He in a trap, lowest ³Pᵉ state: from a local energy fitted at a few configurations to a proof

Electrons 1 and 2 move around a fixed nucleus of charge 2. Their distances from it are a and b, and from each other u, and ∇ acts on the coordinates of both. A harmonic trap of frequency 0.1 pulls both towards the nucleus. E is the lowest level with orbital angular momentum 1 and even parity. In atomic units
  H = −∇²/2 + V, with V = −2/a − 2/b + 1/u + a²/200 + b²/200.
A large variational calculation gives E ≈ −0.612745 (computed). The task is to prove a lower bound without a basis set.

Use Hylleraas's coordinates s = a + b, t = a − b and u. Let p = ab, and let c = (a² + b² − u²)/(2ab) be the cosine of the angle at the nucleus. So V = 1/u − 2s/p + s²/400 + t²/400, and the configurations are |t| ≤ u ≤ s. The Cartesian coordinates x₁, y₁, x₂, y₂ are measured from the nucleus. The lowest state with angular momentum 0 about the z axis is unique and has no nodes beyond those that its symmetry forces, so it is χ times a function of s, t and u that is even in t, where χ = x₁y₂ − y₁x₂. As ∇²χ = 0, ∇²(χf) = χΔf, where Δf = ∇²f + 2∇χ·∇f/χ. Then
  |∇s|² = 2, |∇t|² = 2, |∇u|² = 2, ∇s·∇t = 0, ∇s·∇u = s(1 − c)/u, ∇t·∇u = t(1 + c)/u, Δs = 4s/p, Δt = −4t/p, Δu = 8/u.

The local energy of φ = χ exp(−S) is
  W = Hφ/φ = V + ΔS/2 − |∇S|²/2.
For any state ψ of this form, integration by parts gives ⟨ψ|H − W|ψ⟩ = ∫|∇ψ − ψ∇φ/φ|²/2 ≥ 0, so E ≥ inf W (Barta's inequality). Here S must be finite inside the region. It may have cusps, but no kink across a surface, which would add a delta function to W. It is easy to choose the coefficients that maximize the lowest W on a sample of configurations, but that proves nothing, since the optimum tends to push W down wherever it is not sampled. So minimize W numerically to find a counterexample, a simple configuration where W is lower, add it to the sample, and optimize again. The coefficients are rounded one at a time, optimizing the rest again. Rounding can lower W a little. The final bound is a round number just below inf W, and its gap to E comes from the printed numbers. Where W can diverge, the constraint is that its leading coefficient is not negative. Limits are for ε → 0⁺.

Take S = αs + βu + γ(a² + b²) + δt²/(s + u) + ηt²u/s², for which
  ∂S/∂s = α − 2ηt²u/s³ + γa + γb − δt²/(s + u)²,
  ∂S/∂t = 2ηtu/s² + γa − γb + 2δt/(s + u),
  ∂S/∂u = β + ηt²/s² − δt²/(s + u)²,
  ΔS = −4ηt²(1 − c)/(s²u) + 4ηt²(1 + c)/(s²u) + 8ηt²/(s²u) + 4ηu/s² + 12ηt²u/s⁴ + 8β/u + 20γ + 4αs/p − 16ηt²u/(s²p) + 4δ/(s + u) − 8δt²/(p(s + u)) − 4δt²(1 + c)/(u(s + u)²) − 8δt²/(u(s + u)²) − 4δst²/(p(s + u)²) + 4δst²(1 − c)/(u(s + u)³) + 8δt²/(s + u)³.
The last two terms of S were picked by scanning about 55 simple ones, with constants sized from the variational wave function. That scan already optimized S over all configurations, and proved E ≥ −0.636 with
  S = 0.933s − 0.096u + 0.01(a² + b²) − 0.118t²/(s + u) + 0.02t²u/s².
Here the coefficients are found again from a sample, and the known optimum's gap to E sets how finely to round, and when to stop.

Begin with a sample of typical configurations, drawn at random from the variational wave function and moved to the nearest points of a coarse grid:
  s = 6, t = 1, u = 5 (112° apart as seen from the nucleus): W ≈ −1.079 + 1.371α + 0.8β + 10γ + 0.1257δ + 0.1879η − (α + 0.8229β + 6γ − 0.01506δ − 0.02344η)² − (0.5682β + 0.1106γ + 0.01542δ + 0.04651η)² − (0.9939γ + 0.1807δ + 0.2761η)²
  s = 5, t = 2, u = 3 (58° apart as seen from the nucleus): W ≈ −1.499 + 1.905α + 1.333β + 10γ − 0.3532δ − 0.05115η − (α + 0.3968β + 5γ − 0.0873δ − 0.1285η)² − (0.9179β + 1.107γ + 0.2193δ + 0.4125η)² − (1.666γ + 0.4165δ + 0.3998η)²
  s = 5.4, t = 0.4, u = 4.4 (109° apart as seen from the nucleus): W ≈ −1.19 + 1.49α + 0.909β + 10γ + 0.192δ + 0.283η − (α + 0.813β + 5.4γ − 0.00302δ − 0.00448η)² − (0.583β + 0.0211γ + 0.00333δ + 0.00956η)² − (0.399γ + 0.0815δ + 0.121η)²
  s = 4.4, t = 0.4, u = 2.4 (65° apart as seen from the nucleus): W ≈ −1.368 + 1.833α + 1.667β + 10γ + 0.2614δ + 0.2405η − (α + 0.5347β + 4.4γ − 0.00531δ − 0.004597η)² − (0.845β + 0.05588γ + 0.01351δ + 0.02084η)² − (0.3961γ + 0.1165δ + 0.0982η)²
  s = 8, t = 2, u = 6 (94° apart as seen from the nucleus): W ≈ −0.73 + 1.067α + 0.6667β + 10γ + 0.03492δ + 0.06155η − (α + 0.7111β + 8γ − 0.03492δ − 0.04931η)² − (0.7031β + 0.4425γ + 0.04887δ + 0.1269η)² − (1.95γ + 0.2786δ + 0.3657η)²
  s = 5, t = 2, u = 4 (98° apart as seen from the nucleus): W ≈ −1.58 + 1.9α + β + 10γ − 0.243δ − 0.364η − (α + 0.714β + 5γ − 0.0847δ − 0.142η)² − (0.7β + 0.612γ + 0.102δ + 0.308η)² − (1.9γ + 0.423δ + 0.609η)²

Round 1. The best coefficients for the sample are about η = 0.021, δ = −0.42, γ = 0.1, β = −0.126 and α = 0.322, and the lowest W in it is then −0.590. That is above the computed E, so W must be lower somewhere else.
A counterexample is s = ε, t = 0, u = ε (both at the nucleus, in line on opposite sides of the nucleus), where
  εW → 8α + 4β + δ + 2η − 7.
With these coefficients that is −5.3, so W → −∞. Add it to the sample.

Round 2. The best coefficients for the sample are about η = 0.24, δ = −0.29, γ = 0.022, β = −0.144 and α = 0.927, and the lowest W in it is then −0.619.
A counterexample is s = 5 + ε, t = 5, u = 5 (electron 2 at the nucleus, in line on the same side of the nucleus), where
  εW → 4α − 5δ − 16η − 4.
With these coefficients that is −2.7, so W → −∞. Add it to the sample.

Round 3. The best coefficients for the sample are about η = 0.02, δ = −0.115, γ = 0.015, β = −0.104 and α = 0.937, and the lowest W in it is then −0.630.
A counterexample is s = 8, t = 4, u = 4 (in line on the same side of the nucleus), where
  W ≈ −0.8833 + 1.333α + β + 10γ − 0.6111δ + 0.05208η − (α + 8γ − 0.1111δ − 0.25η)² − (β + 4γ + 0.5556δ + 0.75η)².
With these coefficients that is −0.659. Add it to the sample.

Round 4. The best coefficients for the sample are about η = 0.023, δ = −0.125, γ = 0.011, β = −0.104 and α = 0.937, and the lowest W in it is then −0.631.
A counterexample is s = 6.8, t = 3, u = 3.8 (45° apart as seen from the nucleus), where
  W ≈ −1.06 + 1.461α + 1.053β + 10γ − 0.4113δ − 0.02531η − (α + 0.2614β + 6.8γ − 0.101δ − 0.1667η)² − (0.9652β + 2.095γ + 0.318δ + 0.5323η)² − (2.147γ + 0.4051δ + 0.3529η)².
With these coefficients that is −0.638. Add it to the sample.

Round 5. The best coefficients for the sample are about η = 0.027, δ = −0.136, γ = 0.0088, β = −0.107 and α = 0.94, and the lowest W in it is then −0.632.
A counterexample is s = 5, t = 0.4, u = 3.4 (85° apart as seen from the nucleus), where
  W ≈ −1.253 + 1.61α + 1.176β + 10γ + 0.2199δ + 0.2573η − (α + 0.6749β + 5γ − 0.003798δ − 0.004385η)² − (0.7379β + 0.03451γ + 0.006542δ + 0.01411η)² − (0.3985γ + 0.09488δ + 0.1084η)².
With these coefficients that is −0.639. Add it to the sample.

Round 6. The best coefficients for the sample are about η = 0.02, δ = −0.118, γ = 0.011, β = −0.097 and α = 0.934, and the lowest W in it is then −0.633.
No configuration is much lower now. With S = 0.934s − 0.097u + 0.011(a² + b²) − 0.118t²/(s + u) + 0.02t²u/s², the inequality W ≥ −0.636, with its denominators cleared, was verified rigorously for all configurations by Bernstein subdivision. That proves E ≥ −0.636, which leaves a gap of 0.023 to the computed E. This bound is the same as the one that the scan had already proved. Without rounding, the lowest W in the sample could reach −0.633 (computed). So no coefficients can give more than about that, and the rest of the gap needs more terms.